The low levels of HeH₂³⁺ as an evenly spaced chain

Nuclei 1–3, of charges 1, 2, 1, are fixed on the z axis at 0, 3 and 6. An electron in ℝ³, at distances r₁, r₂, r₃ from them, has H = −½Δ − 1/r₁ − 2/r₂ − 1/r₃ in atomic units. Which levels lie below −0.72, and in what order?

Bounds are rounded outwards (lower ones down, upper ones up). Gaps come from the printed bounds.

The point group D∞h makes the sites within {1,3} equivalent. Sectors with axial angular momentum 0, 1, 2 are σ, π, δ, and g or u is the parity; πu and πg are 2-fold. The second level of σg is called 2σg. One s orbital on each of the 3 sites spans 2×σg and σu, and the 9 p orbitals span σg, 2×σu, 2×πu and πg.

The table gives the distances Rᵢⱼ and, from their unrounded values, the potential of the other charges Zⱼ and ⟨H⟩ (rounded up) in each nucleus's own 1s orbital.
site | to 1 | to 2 | to 3 | Σ Zⱼ/Rᵢⱼ | 1s energy
1 | 0 | 3 | 6 | 0.833 | −1.32
2 | 3 | 0 | 3 | 0.667 | −2.66

By Birman–Schwinger, the levels below −(1.2)²/2 are as many as the eigenvalues above 1.2 of Σ ZᵢPᵢₙ/n, where Zᵢ is site i's charge and Pᵢₙ projects on its shell n of Sturmians (hydrogen orbitals with exponent 1.2) in the inner product of −½Δ + 0.72. Past shell N, replacing 1/n by 0 can only lower that count, and by 1/(N+1) only raise it. The larger count is finite once 4/(N+1) < 1.2, from N = 3 on. Interval arithmetic gives these numbers of levels in each sector, and of states in all:
N | σg | σu | πu | πg | others | states | time
2 | ≥2 | ≥1 | ≥0 | ≥0 | ≥0 | ≥3 | 7 ms
3 | 2–5 | 1–3 | 1–2 | 0–1 | 0 | 5–14 | 20 ms
4 | 3–4 | 1–2 | 1 | 0–1 | 0 | 6–10 | 20 ms
6 | 3 | 2 | 1 | 1 | 0 | 9 | 30 ms
Once angular momentum 3 has no level, the centrifugal term empties all higher ones. So exactly 9 states, not counting spin, lie below −0.72.

Moving the exponent from 1.2 until a count changes encloses each level E.
level | N=4 (50 ms) | N=8 (50 ms) | N=20 (0.6 s) | functions | last gap/(−E)
1σg | [−2.92, −2.29] | [−2.72, −2.59] | [−2.673, −2.659] | 320 | 0.5%
2σg | [−1.48, −1.08] | [−1.352, −1.295] | [−1.3317, −1.3264] | 320 | 0.4%
3σg | [−1.08, −0.73] | [−0.937, −0.868] | [−0.9085, −0.9015] | 320 | 0.8%
1σu | [−1.50, −1.19] | [−1.409, −1.379] | [−1.3990, −1.3966] | 310 | 0.2%
2σu | [−1.02, −0.58] | [−0.866, −0.806] | [−0.8485, −0.8451] | 310 | 0.4%
1πu | [−1.12, −0.96] | [−1.0862, −1.0771] | [−1.08389, −1.08356] | 290 | 0.03%
1πg | [−0.799, −0.590] | [−0.7606, −0.7526] | [−0.75913, −0.75899] | 280 | 0.02%
Of 17 pairs of levels in different sectors, these columns order 10, 17 and 17. N = 20 proves 1σg < 1σu < 2σg < 1πu < 3σg < 2σu < 1πg. For the ground level, the first table's −2.66 is a better ceiling.

The first excitation, to 1σu, costs between 1.26 and 1.28.

With all lengths times 2, N = 20 gives 1σg in [−2.351, −2.308], 1σu in [−0.9417, −0.9319], 2σg in [−0.938, −0.925], 1πu in [−0.8215, −0.8193], 3σg in [−0.823, −0.804], 2σu in [−0.8324, −0.8263] and 1πg in [−0.56357, −0.56334]. So on the way 1πu crosses 2σu and 3σg crosses 2σu.